Handy–Bessis bounds for a superconducting island with Josephson energy 3 cos φ − 5 cos 2φ − cos 3φ

A superconducting island has H = 4n² + V in units of its charging energy e²/2C, with V = 3 cos φ − 5 cos 2φ − cos 3φ. The phase φ has period 2π, and n = −i d/dφ counts Cooper pairs, with no cut-off. V has a local minimum of −7.00 at φ = π; a local minimum of −3.00 at φ = 0; local maxima of 5.81 at φ ≈ ±1.31. Bound the lowest level, E₀.

Bounds, including derived ones, are rounded outwards (lower ones down, upper ones up). Widths come from the printed numbers.

The lowest state has no node, so cₜ = ∫ψ cos tφ dφ are the moments of a positive measure. For a test function h, (H − E)h = R with
  R = −4h″ + (3 cos φ − 5 cos 2φ − cos 3φ − E)h.
At E = E₀, ∫Rψ dφ = 0. Taking h = cos tφ gives
  −0.5cₜ₊₃ − 2.5cₜ₊₂ + 1.5cₜ₊₁ + [4t² − E]cₜ + 1.5cₜ₋₁ − 2.5cₜ₋₂ − 0.5cₜ₋₃ = 0
With c₀ = 1, in terms of E, c₁ and c₂,
  c₃ = −E + 3c₁ − 5c₂
  c₄ = 3 + 5E − 12c₁ − 2Ec₁ + 27c₂
  c₅ = −20 − 28E + 71c₁ + 10Ec₁ − 118c₂ − 2Ec₂
  c₆ = 108 + 83E + 2E² − 180c₁ − 62Ec₁ + 314c₂ + 20Ec₂
  c₇ = −216 + 132E − 20E² − 415c₁ + 108Ec₁ + 4E²c₁ + 1512c₂ − 160Ec₂

Their Toeplitz matrix must be positive. Where that fails, some h has R > 0, which the integral above forbids at E₀. At E = −2.5,
  h = 23 − 16 cos φ + 7 cos 2φ − cos 3φ
  h″ = 16 cos φ − 28 cos 2φ + 9 cos 3φ
  R = 16.5 + 14.5 cos φ − 3 cos 2φ − 11 cos 3φ − 11 cos 4φ − cos 5φ + 0.5 cos 6φ
R is positive, with minimum 0.50 at φ = π. As h > 0 too, the local energy E + R/h exceeds E, and E₀ > −2.5 (Barta).
At E = −2.21,
  h = 3056 − 2840 cos φ + 1010 cos 2φ − 147 cos 3φ + 20 cos 4φ + cos 5φ
  h″ = 2840 cos φ − 4040 cos 2φ + 1323 cos 3φ − 320 cos 4φ − 25 cos 5φ
  R = 42.26 − 0.9 cos φ + 1.1 cos 2φ − 30.37 cos 3φ + 0.2 cos 4φ − 5.29 cos 5φ + 25 cos 6φ − 12.5 cos 7φ − 0.5 cos 8φ
R is positive, with minimum 1.8 at φ ≈ ±2.57. Also h > 0, so E₀ > −2.21.
At E = −1.9,
  h = −14 + 16 cos φ − 5 cos 2φ + cos 3φ
  h″ = −16 cos φ + 20 cos 2φ − 9 cos 3φ
  R = 9.4 + 4.9 cos φ − 2 cos 2φ + 4.4 cos 3φ + 6 cos 4φ − 0.5 cos 6φ
R is positive, with minimum 1.6 at φ ≈ ±2.58. Here h < 0, so the local energy E + R/h is below E, and E₀ < −1.9.
At E = −2.19,
  h = −3110 + 2904 cos φ − 1030 cos 2φ + 150 cos 3φ − 20 cos 4φ − cos 5φ
  h″ = −2904 cos φ + 4120 cos 2φ − 1350 cos 3φ + 320 cos 4φ + 25 cos 5φ
  R = 45.1 − 9.24 cos φ − 6.2 cos 2φ + 6 cos 3φ + 22.7 cos 4φ + 7.81 cos 5φ − 26.5 cos 6φ + 12.5 cos 7φ + 0.5 cos 8φ
R is positive, with minimum 6.0 at φ ≈ ±2.17. Here h < 0, so the local energy E + R/h is below E, and E₀ < −2.19.
The table has the best bounds found as more moments are used, each with an exactly checked h. Diagonalization guides the search for E. The interval's width is relative to the first excitation energy, E₁ − E₀ ≈ 4.93.

moments up to | largest parity block | E₀ | width | seconds
harmonic 4 | 3 | [−5.9, 5.1] | 2.2 | 0.04
harmonic 6 | 4 | [−2.43, −2.01] | 0.085 | 0.04
harmonic 8 | 5 | [−2.207, −2.193] | 0.0028 | 0.04
harmonic 10 | 6 | [−2.200432, −2.200406] | 5.3×10⁻⁶ | 0.05
harmonic 12 | 7 | [−2.200425, −2.200413] | 2.4×10⁻⁶ | 0.06
harmonic 14 | 8 | [−2.20041916, −2.20041906] | 2.0×10⁻⁸ | 0.08

Perturbation theory about the free island multiplies its lowest state by 1 + h₁ + h₂ + …, with
  h₁ = (−108 cos φ + 45 cos 2φ + 4 cos 3φ)/144
  h₂ = (−439200 cos φ + 36720 cos 2φ − 54000 cos 3φ + 4725 cos 4φ + 1872 cos 5φ + 80 cos 6φ)/829440
Its partial sums, of the terms as rounded, compare with the best bounds on E₀ as follows.

order | energy term | sum | (sum − nearer bound)/(E₁ − E₀)
0 and 1 | 0 | 0 | 0.45
2 | −553/288 ≈ −1.92014 | −1.92014 | 0.057
3 | −335/384 ≈ −0.87240 | −2.79254 | −0.12
4 | ≈ −0.01950 | −2.81204 | −0.12
5 | ≈ 0.61017 | −2.20187 | −2.9×10⁻⁴
6 | ≈ 0.60835 | −1.59352 | 0.12

Let E* be the lowest level for V = 3 cos φ − 2.5 cos 2φ − cos 3φ. With test functions h,
  R = −4h″ + (3 cos φ − 2.5 cos 2φ − cos 3φ − E)h
  −0.5cₜ₊₃ − 1.25cₜ₊₂ + 1.5cₜ₊₁ + [4t² − E]cₜ + 1.5cₜ₋₁ − 1.25cₜ₋₂ − 0.5cₜ₋₃ = 0
  c₃ = −E + 3c₁ − 2.5c₂
  c₄ = 3 + 2.5E − 2c₁ − 2Ec₁ + 8.25c₂
  c₅ = −10 − 9.25E + 16c₁ + 5Ec₁ + 3.875c₂ − 2Ec₂
At E = −1.6,
  h = 2200 − 1500 cos φ + 400 cos 2φ − cos 3φ
  h″ = 1500 cos φ − 1600 cos 2φ + 9 cos 3φ
  R = 770.5 + 476.25 cos φ + 38.5 cos 2φ + 237.4 cos 3φ + 248.5 cos 4φ − 198.75 cos 5φ + 0.5 cos 6φ
R is positive, with minimum 64 at φ ≈ ±2.55. Also h > 0, so E* > −1.6.
At E = −1.2,
  h = −486 + 422 cos φ − 100 cos 2φ + cos 3φ
  h″ = −422 cos φ + 400 cos 2φ − 9 cos 3φ
  R = 174.3 + 107.65 cos φ − 81.5 cos 2φ − 154.3 cos 3φ − 84.5 cos 4φ + 48.75 cos 5φ − 0.5 cos 6φ
R is positive, with minimum 2.5 at φ ≈ ±1.95. Here h < 0, so the local energy E + R/h is below E, and E* < −1.2.
Moments up to harmonic 14 put E* in [−1.39086924, −1.39086917], and E* − E₀ in [0.80954982, 0.80954999].